Energy bounds for the spin-1 XXZ chain with period-doubling bonds

An infinite chain has spins Sₙ of length 1 (ħ = 1). A bond of type A adds 0.5 (SˣₙSˣₙ₊₁ + SʸₙSʸₙ₊₁) + 0.25 SᶻₙSᶻₙ₊₁ to H, and one of type B adds SˣₙSˣₙ₊₁ + SʸₙSʸₙ₊₁ + 0.5 SᶻₙSᶻₙ₊₁. The letters are those of the infinite word that A → AB, B → AA generates. Bound the ground-state energy per site, e.

Bounds are rounded outwards (lower ones down, upper ones up). Gaps come from the printed bounds.

The word begins ABAAABABABAAABAAABAAABAB. The letter counts transform by [[1, 2], [1, 0]], with leading eigenvalue 2, so A and B have frequencies 2/3 and 1/3. Counting longer words in the substituted ones gives theirs likewise. Share each term equally among the windows of three spins that hold it. H is the sum of the windows' operators, so e is at least the mean of their lowest levels.

bonds | frequency | operator | lowest level
AA | 1/3 | 0.25 (Sˣ₁Sˣ₂ + Sʸ₁Sʸ₂) + 0.125 Sᶻ₁Sᶻ₂ + 0.25 (Sˣ₂Sˣ₃ + Sʸ₂Sʸ₃) + 0.125 Sᶻ₂Sᶻ₃ | −(1 + √97)/16 ≈ −0.6781
AB | 1/3 | 0.25 (Sˣ₁Sˣ₂ + Sʸ₁Sʸ₂) + 0.125 Sᶻ₁Sᶻ₂ + 0.5 (Sˣ₂Sˣ₃ + Sʸ₂Sʸ₃) + 0.25 Sᶻ₂Sᶻ₃ | −1.0343
BA | 1/3 | 0.5 (Sˣ₁Sˣ₂ + Sʸ₁Sʸ₂) + 0.25 Sᶻ₁Sᶻ₂ + 0.25 (Sˣ₂Sˣ₃ + Sʸ₂Sʸ₃) + 0.125 Sᶻ₂Sᶻ₃ | −1.0343

So e ≥ −0.9156.

On four spins equal shares give −0.9065. Shares may depend on the word, if they still add up along the chain. These optimized and rounded ones do better:

bonds | frequency | operator | lowest level
AAA | 1/6 | 0.06 (Sˣ₁Sˣ₂ + Sʸ₁Sʸ₂) + 0.1 Sᶻ₁Sᶻ₂ + 0.38 (Sˣ₂Sˣ₃ + Sʸ₂Sʸ₃) + 0.04 Sᶻ₂Sᶻ₃ + 0.06 (Sˣ₃Sˣ₄ + Sʸ₃Sʸ₄) + 0.11 Sᶻ₃Sᶻ₄ | −0.6594
AAB | 1/6 | 0.06 (Sˣ₁Sˣ₂ + Sʸ₁Sʸ₂) + 0.1 Sᶻ₁Sᶻ₂ + 0.36 (Sˣ₂Sˣ₃ + Sʸ₂Sʸ₃) + 0.06 Sᶻ₂Sᶻ₃ + 0.32 (Sˣ₃Sˣ₄ + Sʸ₃Sʸ₄) + 0.2 Sᶻ₃Sᶻ₄ | −0.9690
ABA | 1/3 | 0.08 (Sˣ₁Sˣ₂ + Sʸ₁Sʸ₂) + 0.08 Sᶻ₁Sᶻ₂ + 0.36 (Sˣ₂Sˣ₃ + Sʸ₂Sʸ₃) + 0.1 Sᶻ₂Sᶻ₃ + 0.08 (Sˣ₃Sˣ₄ + Sʸ₃Sʸ₄) + 0.07 Sᶻ₃Sᶻ₄ | −0.6831
BAA | 1/6 | 0.32 (Sˣ₁Sˣ₂ + Sʸ₁Sʸ₂) + 0.2 Sᶻ₁Sᶻ₂ + 0.36 (Sˣ₂Sˣ₃ + Sʸ₂Sʸ₃) + 0.08 Sᶻ₂Sᶻ₃ + 0.06 (Sˣ₃Sˣ₄ + Sʸ₃Sʸ₄) + 0.11 Sᶻ₃Sᶻ₄ | −0.9771
BAB | 1/6 | 0.32 (Sˣ₁Sˣ₂ + Sʸ₁Sʸ₂) + 0.2 Sᶻ₁Sᶻ₂ + 0.34 (Sˣ₂Sˣ₃ + Sʸ₂Sʸ₃) + 0.1 Sᶻ₂Sᶻ₃ + 0.32 (Sˣ₃Sˣ₄ + Sʸ₃Sʸ₄) + 0.2 Sᶻ₃Sᶻ₄ | −1.3236

So e ≥ −0.8826.

From above, cut the chain into blocks in symmetrized ground states, so that cut bonds average to zero. For example, open blocks have ground energies −0.843 for A, −1.686 for B, −2.006 for AAA, −2.767 for AAB, −2.610 for ABA and −3.558 for BAB. Optimized cuts give e ≤ −0.702 for blocks of up to 2 spins, −0.757 for 4, −0.780 for 6, −0.794 for 8 and −0.800 for 10. With up to six, the main blocks are BAAAB (33% of the spins), BABAB (17%) and AABAA (17%). After 10 substitutions A and B become blocks of 1024 and 1024 spins that tile the chain with the frequencies of A and B. On them, matrix-product states of bond dimension 16 have energies of at most −852.29 and −852.29, so the mean energy over the mean length gives e ≤ −0.832.

In the optimized lower bounds below, each window may pass to the next any operator on their common spins, which can beat the shares printed above. A gap is the distance to −0.832, as a fraction of |e| ≈ 0.832.

spins | words | equal shares | gap | optimized | gap | time
3 | 3 | −0.9156 | 10% | −0.896 | 7.7% | 0.2 s
4 | 5 | −0.9065 | 9.0% | −0.882 | 6.0% | 0.8 s
5 | 6 | −0.881 | 5.9% | −0.855 | 2.8% | 8 s

Hence −0.855 ≤ e ≤ −0.832. The lower bound comes from the optimized windows of five spins in this table, by a separate certificate that is not printed.